Proving the ground-state spin of a C₈H₆ hydrocarbon with one triangle and one hexagon as a hopping varies

The molecule is C₈H₆, with the SMILES C=C1C=CC2=CC2=C1. Its eight carbons, numbered in that order, have one π orbital each, and the nine bonds are 1–2–…–8, 2–8 and 5–7. The Hamiltonian is H = −Σ tᵢⱼhᵢⱼ + U Σ nᵢ↑nᵢ↓, where hᵢⱼ = Σσ (c†ᵢσ cⱼσ + h.c.) hops along a bond. The hopping tᵢⱼ is 1.1 on 1–2, 3–4, 5–6 and 7–8, and 0.9 on the other bonds, with U = 2.

Let H(λ) be this Hamiltonian with the hopping on 5–6 multiplied by λ. E(S) is the finite model's lowest energy with eight electrons and total spin S. Which spin is lowest at each point of 0.2 ≤ λ ≤ 0.6?

Lower bounds are rounded down, intervals where the spin is proved are rounded inwards, and those that contain a crossing outwards. Percentages come from the printed intervals.

Values on a grid prove nothing in between, but each E is a minimum of functions linear in λ, and so is concave. It therefore lies above the chord through any two lower bounds, between their points, and below the straight line ⟨H(λ)⟩ of any one trial state, whose slope is that state's hopping energy on the scaled bonds per unit λ. The lower bounds below come from verified Cholesky factorizations (the numbers of multiplets are 1764 for S = 0 and 2352 for S = 1; 13 s in all), and the lines from the lowest state at each point, rounded upwards.

λ | E(0) ≥ | line above E(0) | E(1) ≥ | line above E(1) | other spins ≥
0.2 | −6.1682 | −6.0563 − 0.5585λ | −6.2791 | −6.257 − 0.1097λ | −4.6815
0.35 | −6.2831 | −5.9471 − 0.9597λ | −6.3022 | −6.2319 − 0.2007λ | −4.6916
0.375 | −6.3078 | −5.9267 − 1.0161λ | −6.3075 | −6.2259 − 0.2172λ | −4.6938
0.6 | −6.5817 | −5.7542 − 1.3789λ | −6.3751 | −6.1388 − 0.3936λ | −4.7217

The lines above E(0) from λ = 0.375 and 0.6 meet at λ ≈ 0.47547, at a height of −6.4098. The nearest rival chord, under E(1), is at −6.3377 there and clears both ends too, so S = 0 on that whole interval. The points were chosen one at a time, each near the middle of a long stretch that was still open. Using every interval's chords and the lines from its two ends, they decide this much:

point added | proved | share of the range left open
0.2 and 0.6 | S = 1 on (0.2, 0.319); S = 0 on (0.419, 0.6) | 25%
0.35 | S = 1 on (0.2, 0.369); S = 0 on (0.379, 0.6) | 2.5%
0.375 | S = 1 on (0.2, 0.37441); S = 0 on (0.37471, 0.6) | 0.075%

The triplet and the singlet cross somewhere in 0.37441 ≤ λ ≤ 0.37471. At λ = 0.375 their lines' slopes are −0.2172 and −1.0161, so raising λ favours the singlet.